One electron in H₈⁷⁺, with neighbouring nuclei 1.65 bohr apart

Nuclei of charges 1, 1, 1, 1, 1, 1, 1 and 1 are fixed on one and then the other inscribed tetrahedron of a cube of edge 1.65 bohr. In atomic units and in the continuum, an electron has h = −∇²/2 − Σ Zₖ/rₖ. Bound its lowest level E.

Final and intermediate bounds are rounded outwards (lower ones down, upper ones up), with their coefficients and those of P rounded in the safe direction and distances between nuclei down. Gaps come from the printed bounds.

1. The united atom. With kinetic shares 1/8, 1/8, 1/8, 1/8, 1/8, 1/8, 1/8, 1/8, h is an average of atoms of charge 8, so E ≥ −8²/2 = −32.

2. One function on each nucleus. With K = (κ² − ∇²)/2, each 1/rₖ is K/κ on e^(−κrₖ) and at most K/(2κ) on its K-orthogonal complement (Coulomb Sturmians). In K's inner product their normalized overlap is S = (1 + κd)e^(−κd) at distance d. So h's nth level is at least −κ²/2 if Σ Zₖ + λₙ ≤ 2κ, where λₙ is the nth largest eigenvalue of SₖₗZₗ.
At κ = 4.51, S is at most 0.0050 (d = 1.65), 0.0004 (d = 1.65√2) and 0.0001 (d = 1.65√3), and λ₁ is at most the largest row sum:
nuclei 1, 2, 3, 4, 5, 6, 7 and 8: 1 + 3·0.0050 + 3·0.0004 + 0.0001 ≤ 1.017
As 8 + 1.017 ≤ 2·4.51, E ≥ −4.51²/2 ≥ −10.171.

3. Sharing between pairs of nuclei. Take a charge 1 from each end of 1–5, 2–6, 3–7, 4–8, and share the kinetic energy in proportion to charge. That makes h an average of diatomics h′ with charges 4 and 4. Rounding a length down only lowers the lowest level of h′ (Lieb and Simon). Let R be a diatomic's length, and r₁ and r₂ the distances to its ends. Put ξ = (r₁ + r₂)/R, η = (r₂ − r₁)/R, x = η² and ψ = (ξ + c)^σ·e^(−pξ)P(x), with σ = 8R/(2p) − 1. Then h′ψ/ψ + 2p²/R² = (GP/P − f)/(2r₁r₂), where y = 1/(ξ + c),
f = σ[2pc + σ + 1 − 2(p(c² − 1) + cσ)y + (σ − 1)(c² − 1)y²] and GP = (1 − x)(p²P − 2P′ − 4xP″) + 4xP′.
By Barta's inequality, P > 0 and GP ≥ P·max f prove that h′ is at least −2p²/R². P comes from the power series, and a polynomial is nonnegative on [0, 1] if its coefficients' running sums are.
R = 2.85, p = 6.2: σ = 22.8/12.4 − 1 ≈ 0.83871, and c = 0.935 gives f ≤ 11.267 − 0.007y + 0.018y² ≤ 11.269 for 0 < y ≤ 1/1.935. P = 1 + 13.5x + 34.1x² + 36.3x³ + 21.4x⁴ + 8.1x⁵ + 2.18x⁶ has GP − 11.269P = 0.171 + 0.1685x + 0.5911x² + 1.7033x³ − 2.1126x⁴ + 0.7091x⁵ + 87.94878x⁶ − 83.7992x⁷, with running sums 0.171, 0.3395, 0.9306, 2.6339, 0.5213, 1.2304, 89.17918, 5.37998. So h′ ≥ −2·6.2²/2.85² ≥ −9.466.
Hence E ≥ −9.466.

4. A trial state. Put (3 + 3s + s²)e^(−s) at the centre of charge, with s = 2.2r. Its kinetic energy is (3/22)·2.2², and its potential is 2.2·v(s), with v = 1/s − (1/s + 148/99 + 98s/99 + 4s²/11 + 2s³/27 + 2s⁴/297)e^(−2s).
Charge 8 at distance 1.65√(3/4): s ≤ 3.1437 and v ≥ 0.29675.
So E ≤ (3/22)·2.2² − 2.2·(8·0.29675) ≤ −4.562.

Result: −9.466 ≤ E ≤ −4.562. Relative to the trial state's total binding, 4.562, the gaps are 601% (united atom), 123% (Sturmians) and 107% (pairs of nuclei). The nuclei repel by 12/1.65 + 12/(1.65√2) + 4/(1.65√3) ≥ 13.814, so the total is at least 4.348, above the −1/2 of separated nuclei.

Second case. Nuclei of charges 1, 1, 1, 1, 1, 1, 1 and 1 are fixed on one and then the other inscribed tetrahedron of a cube of edge 2 bohr.

1. The united atom. As in the last case.

2. One function on each nucleus.
At κ = 4.51, S is at most 0.0013 (d = 2), 0.0001 (d = 2√2) and 0.0001 (d = 2√3), and λ₁ is at most the largest row sum:
nuclei 1, 2, 3, 4, 5, 6, 7 and 8: 1 + 3·0.0013 + 3·0.0001 + 0.0001 ≤ 1.005
As 8 + 1.005 ≤ 2·4.51, E ≥ −4.51²/2 ≥ −10.171.

3. A ball around each nucleus. For any vector field F, −∇² ≥ div F − F². Take F outward, of size Z(1 − x²) with x = r/a, in disjoint balls of radius a, and zero outside. In a ball that leaves the potential −W, with W ≤ Z²(1 − x²)²/2 + 2Zx/a + Σ Zₖ/(dₖ − ax), summed over the other nuclei at distances dₖ. That sum is convex, so it lies below its chord. The resulting quartic is convex for x ≥ 0.6, and below that x² − x⁴/2 ≥ 0.82x². Outside the balls the attraction is harmonic, so it peaks on a surface, where it's below W. Hence E ≥ −max W.
Nuclei 1, 2, 3, 4, 5, 6, 7 and 8, a = 1: the chord runs from 3/2 + 3/2.828 + 1/3.464 ≤ 2.850 to 3 + 3/1.828 + 1/2.464 ≤ 5.047, so
W ≤ 3.35 + 4.197x − x² + x⁴/2 ≤ max(3.35 + 0.6·4.197 − 0.36·0.82, 7.047) = 7.047.
So E ≥ −7.047.

4. A trial state. Put (3 + 3s + s²)e^(−s) at the centre of charge, with s = 1.9r. Its kinetic energy is (3/22)·1.9², and its potential is 1.9·v(s), with v = 1/s − (1/s + 148/99 + 98s/99 + 4s²/11 + 2s³/27 + 2s⁴/297)e^(−2s).
Charge 8 at distance 2√(3/4): s ≤ 3.2909 and v ≥ 0.28665.
So E ≤ (3/22)·1.9² − 1.9·(8·0.28665) ≤ −3.864.

Result: −7.047 ≤ E ≤ −3.864. Relative to the trial state's total binding, 3.864, the gaps are 728% (united atom), 163% (Sturmians) and 82.4% (balls). The nuclei repel by 12/2 + 12/(2√2) + 4/(2√3) ≥ 11.397, so the total is at least 4.35, above the −1/2 of separated nuclei.

Third case. Nuclei of charges 1, 1, 1, 1, 1, 1, 1 and 1 are fixed on one and then the other inscribed tetrahedron of a cube of edge 3 bohr.

1. The united atom. As in the last case.

2. One function on each nucleus.
At κ = 4.51, S is at most 0.0001 (d = 3), 0.0001 (d = 3√2) and 0.0001 (d = 3√3), and λ₁ is at most the largest row sum:
nuclei 1, 2, 3, 4, 5, 6, 7 and 8: 1 + 3·0.0001 + 3·0.0001 + 0.0001 ≤ 1.001
As 8 + 1.001 ≤ 2·4.51, E ≥ −4.51²/2 ≥ −10.171.

3. A ball around each nucleus.
Nuclei 1, 2, 3, 4, 5, 6, 7 and 8, a = 1.5: the chord runs from 3/3 + 3/4.242 + 1/5.196 ≤ 1.900 to 3/1.5 + 3/2.742 + 1/3.696 ≤ 3.365, so
W ≤ 2.4 + 2.799x − x² + x⁴/2 ≤ max(2.4 + 0.6·2.799 − 0.36·0.82, 4.699) = 4.699.
So E ≥ −4.699.

4. A trial state. Put (3 + 3s + s²)e^(−s) at the centre of charge, with s = 1.4r. Its kinetic energy is (3/22)·1.4², and its potential is 1.4·v(s), with v = 1/s − (1/s + 148/99 + 98s/99 + 4s²/11 + 2s³/27 + 2s⁴/297)e^(−2s).
Charge 8 at distance 3√(3/4): s ≤ 3.6374 and v ≥ 0.26458.
So E ≤ (3/22)·1.4² − 1.4·(8·0.26458) ≤ −2.696.

Result: −4.699 ≤ E ≤ −2.696. Relative to the trial state's total binding, 2.696, the gaps are 1087% (united atom), 277% (Sturmians) and 74.3% (balls). A Gaussian basis gives −2.782 (uncertified), 1.917 above the lower bound and 0.086 below the upper. The nuclei repel by 12/3 + 12/(3√2) + 4/(3√3) ≥ 7.598, so the total is at least 2.899, above the −1/2 of separated nuclei.